Casimir bounds for spins 1/2 on a 12-site fragment of the face-centred cubic lattice

All 12 sites have spin s = 1/2. H = Σ J Sᵢ·Sⱼ over 26 bonds:
J = 2 on 2–4, 2–8, 2–10, 3–4, 3–9, 4–9, 4–10, 6–8, 6–11, 6–12, 7–9, 7–11, 8–10, 8–12, 9–11, 11–12
J = 1 on 1–5, 1–8, 2–6, 2–9, 3–7, 5–8, 6–9, 9–10, 9–12, 10–12
Bound E₀, the lowest of its 4096 energies, by splitting H into solvable pieces.

Bounds are rounded outwards (lower ones down, upper ones up). Gaps, the slack and its shares come from the printed numbers.

If H is a sum of pieces, E₀ is at least the sum of their lowest eigenvalues. S(A) sums the spins on the sites A, so S(A)² = Σ s(s+1) + 2Σ Sᵢ·Sⱼ. Two such spins of sizes a and b, coupled to c (written a ⊗ b → c), have S(A)·S(B) = [c(c+1) − a(a+1) − b(b+1)]/2. Images are under the 8 symmetries generated by (2 6)(3 7)(4 11)(10 12), (2 10)(6 12) and (1 5).

Minimizing each bond, E₀ ≥ −10×(1/2)×(1/2 + 1) − 16×2×(1/2)×(1/2 + 1) = −31.5. That would need S₉·S(2,3,4,6,7,10,11,12) = −8×0.75 = −6, below its minimum −2.5.

A star is a site with some of its neighbours. A linear program shares the couplings among stars:
  S₉·S(2,3,4,6,7,10,11,12) ≥ −(1/2)×(4 + 1) = −2.5
  S₈·S(1,2,5,6,10,12) ≥ −(1/2)×(3 + 1) = −2
  0.5 S₂·S(4,6,8,10) ≥ −0.5×(1/2)×(2 + 1) = −0.75; likewise S₆·S(2,8,11,12), S₁₀·S(2,4,8,12) and S₁₂·S(6,8,10,11)
  S₄·S(2,3,9,10) ≥ −(1/2)×(2 + 1) = −1.5; likewise S₁₁·S(6,7,9,12)
  0.5 S₂·S(4,8,10) ≥ −0.5×(1/2)×(3/2 + 1) = −0.625; likewise S₆·S(8,11,12), S₁₀·S(2,4,8) and S₁₂·S(6,8,11)
  0.5 S₃·S(4,7,9) ≥ −0.5×(1/2)×(3/2 + 1) = −0.625; likewise S₇·S(3,9,11)
  0.5 S₃·S(4,9) ≥ −0.5×(1/2)×(1 + 1) = −0.5; likewise S₇·S(9,11)
  S₁·S₅ ≥ −(1/2)×(1/2 + 1) = −0.75
Pairs in several pieces get their full J: 1 + 2×0.5 = 2 on 2–4, 2–8, 3–4, 3–9; 2×0.5 = 1 on 2–6, 3–7; 4×0.5 = 2 on 2–10; 2×1 = 2 on 4–9 (and pairs equivalent by symmetry). So E₀ ≥ −2.5 − 2 − 4×0.75 − 2×1.5 − 4×0.625 − 2×0.625 − 2×0.5 − 0.75 = −16. No weights do better: ⟨Sᵢ·Sⱼ⟩ = −0.75 on 1–5; −0.25 on 1–8, 2–6, 2–9, 3–7, 4–9; −0.375 on 2–4, 2–8; −0.5 on 2–10, 3–4, 3–9 (and images) obeys all such inequalities at this energy. But it makes S(1,5,8)² = 2.25 + 2×(−0.75 − 2×0.25) = −0.25, below its minimum 0.75.

Adding triangles and tetrahedra:
  0.5 S(2,4,9,10)² ≥ 0; likewise S(6,9,11,12)²
  S₄·S(2,3,10) ≥ −(1/2)×(3/2 + 1) = −1.25; likewise S₁₁·S(6,7,12)
  0.5 S(1,5,8)² ≥ 0.5×(1/2)×(3/2) = 0.375
  0.5 S(2,6,8)² ≥ 0.5×(1/2)×(3/2) = 0.375; likewise S(8,10,12)²
  0.5 S(2,8,10)² ≥ 0.5×(1/2)×(3/2) = 0.375; likewise S(6,8,12)²
  0.5 S(3,4,9)² ≥ 0.5×(1/2)×(3/2) = 0.375; likewise S(7,9,11)²
  0.5 S(3,7,9)² ≥ 0.5×(1/2)×(3/2) = 0.375
Pairs in several pieces get their full J: 2×1 = 2 on 2–4, 2–8, 2–10, 3–4, 3–9, 4–9 (and pairs equivalent by symmetry). Subtract the squares' s(s+1) terms, 16×0.75 = 12. So E₀ ≥ −2×1.25 + 0.375 + 2×0.375 + 2×0.375 + 2×0.375 + 0.375 − 12 = −11.5. Bicliques such as S(2,12)·S(6,8,9,10) gain nothing.

S(A)², S(B)² and S(A)·S(B) commute, so mixed pieces are solvable too, bonded or not:
  (4/7) S(2,10)·S(4,8,9) + (5/7) S(2,10)² is least at 1 ⊗ 3/2 → 1/2: (4/7)×(−5/2) + (5/7)×2 = 0 [2 images]
  (10/7) S₄·S(2,3,9,10) + (3/14) S(2,3,9,10)² is least at 1/2 ⊗ 1 → 1/2: (10/7)×(−1) + (3/14)×2 = −1 [2 images]
  (4/7) S₈·S(2,6,10,12) + (1/14) S(2,6,10,12)² is least at 1/2 ⊗ 2 → 3/2: (4/7)×(−3/2) + (1/14)×6 = −3/7
  (1/2) S(1,5,8)² ≥ (1/2)×(1/2)×(3/2) = 3/8
  (3/7) S(2,6,8)² ≥ (3/7)×(1/2)×(3/2) = 9/28; likewise S(8,10,12)²
  (2/7) S(3,4,9)² ≥ (2/7)×(1/2)×(3/2) = 3/14; likewise S(7,9,11)²
  (1/2) S(3,7,9)² ≥ (1/2)×(1/2)×(3/2) = 3/8
  −(3/7) S₂·S₃ ≥ −(3/7)×(1/2)×(1/2) = −3/28; likewise S₃·S₁₀, S₆·S₇ and S₇·S₁₂
  −(1/7) S₂·S₁₂ ≥ −(1/7)×(1/2)×(1/2) = −1/28; likewise S₆·S₁₀
Pairs in several pieces get their full J: 3/7 − 3/7 = 0 on 2–3; 10/7 + 4/7 = 2 on 2–4, 3–4, 4–9; 6/7 + 1/7 = 1 on 2–6; 6/7 + 2×4/7 = 2 on 2–8; 4/7 + 3/7 = 1 on 2–9; 10/7 + 3/7 + 1/7 = 2 on 2–10; 1/7 − 1/7 = 0 on 2–12; 1 + 4/7 + 3/7 = 2 on 3–9 (and pairs equivalent by symmetry). Subtract the squares' s(s+1) terms, (85/7)×(3/4) = 255/28. So E₀ ≥ −2×1 − 3/7 + 3/8 + 2×9/28 + 2×3/14 + 3/8 − 4×3/28 − 2×1/28 − 255/28 = −143/14.

Any state's mean energy bounds E₀ from above. A collinear state with 4, 8, 9, 11 down frustrates 1–5, 2–6, 2–10, 3–7, 4–9, 6–12, 9–11, 10–12 and gives −12×0.5 − 6×0.25 + 4×0.25 + 4×0.5 = −4.5. In a coupled state Sᵢ acts as gᵢS(A) (projection theorem), with g = 1 at first. Joining A to B adds the energy K times the product S(A)·S(B), where K = Σ J gᵢgⱼ over the bonds between them:
  Align S(2,10) to 1: g = 1/2, inner bonds 2×0.25 = 0.5.
  Align S(4,8) to 1: g = 1/2.
  S₇ with S₁₁, 1/2 ⊗ 1/2 → 0: product (0 − 0.75 − 0.75)/2 = −0.75, K = 2, energy −1.5.
  S(2,10) with S(4,8), 1 ⊗ 1 → 0: product (0 − 2 − 2)/2 = −2, K = 4×2×(1/2)×(1/2) = 2, energy −4.
  S₁ with S₅, 1/2 ⊗ 1/2 → 0: product (0 − 0.75 − 0.75)/2 = −0.75, K = 1, energy −0.75.
  S₃ with S₉, 1/2 ⊗ 1/2 → 0: product (0 − 0.75 − 0.75)/2 = −0.75, K = 2, energy −1.5.
  S₆ with S₁₂, 1/2 ⊗ 1/2 → 0: product (0 − 0.75 − 0.75)/2 = −0.75, K = 2, energy −1.5.
So E₀ ≤ 0.5 − 3×1.5 − 4 − 0.75 = −8.75, with S = 0.

method | certified E₀ | relative gap to −9.2964
26 bonds | ≥ −31.5000 | 239%
+ 440 stars | ≥ −16.0000 | 72%
+ 20 triangles and tetrahedra | ≥ −11.5000 | 24%
+ 56 bicliques | ≥ −11.5000 | 24%
17 pieces as above | ≥ −10.2143 | 9.9%
best mixed pieces found on pairs, ≤ 6 connected sites, stars or bicliques (0.3 s) | ≥ −10.1882 | 9.6%
SDP, ⟨O†O⟩ ≥ 0 for O linear in the spins (24 moments, <0.1 s) | ≥ −14.2914 | 54%
SDP, O quadratic (360 moments, 0.4 s) | ≥ −9.4488 | 1.6%
collinear | ≤ −4.5000 | 52%
coupled | ≤ −8.7500 | 5.9%
diagonalization (blocks ≤ 297, <0.1 s) | −9.2965 to −9.2964 | 0

Uncertified ⟨Sᵢ·Sⱼ⟩, averaged over images, in the ground state (coupled state in brackets): −0.750 (−0.750) on 1–5, 0.000 (0.000) on 1–8, −0.210 (−0.250) on 2–4, −0.156 (0.000) on 2–6, −0.246 (−0.250) on 2–8, −0.143 (0.000) on 2–9, −0.250 (−0.250) on 2–10, −0.551 (−0.375) on 3–4, −0.094 (0.000) on 3–7, −0.269 (−0.375) on 3–9, 0.089 (0.000) on 4–9. The last split's slack, −9.2964 + 10.2143 = 0.9179, divides among its pieces by how far their means in that state (from unrounded correlations) exceed their minima:
piece | mean | minimum | share with images
−(3/7) S₂·S₃ | −0.041 | −3/28 | 29%
(10/7) S₄·S(2,3,9,10) + (3/14) S(2,3,9,10)² | −0.88 | −1 | 26%
(3/7) S(2,6,8)² | 0.410 | 9/28 | 19%
0.5 S(3,7,9)² | 0.494 | 0.375 | 13%
(4/7) S(2,10)·S(4,8,9) + (5/7) S(2,10)² | 0.030 | 0 | 7%
−(1/7) S₂·S₁₂ | −0.022 | −1/28 | 3%
(2/7) S(3,4,9)² | 0.225 | 3/14 | 2%
(4/7) S₈·S(2,6,10,12) + (1/14) S(2,6,10,12)² | −0.4186 | −3/7 | 1%
0.5 S(1,5,8)² | 0.375 | 0.375 | 0%

Diagonalization finds S = 0 for the ground state. It puts other total spins, led by 1, above −8.8663, so at least 0.4301 higher.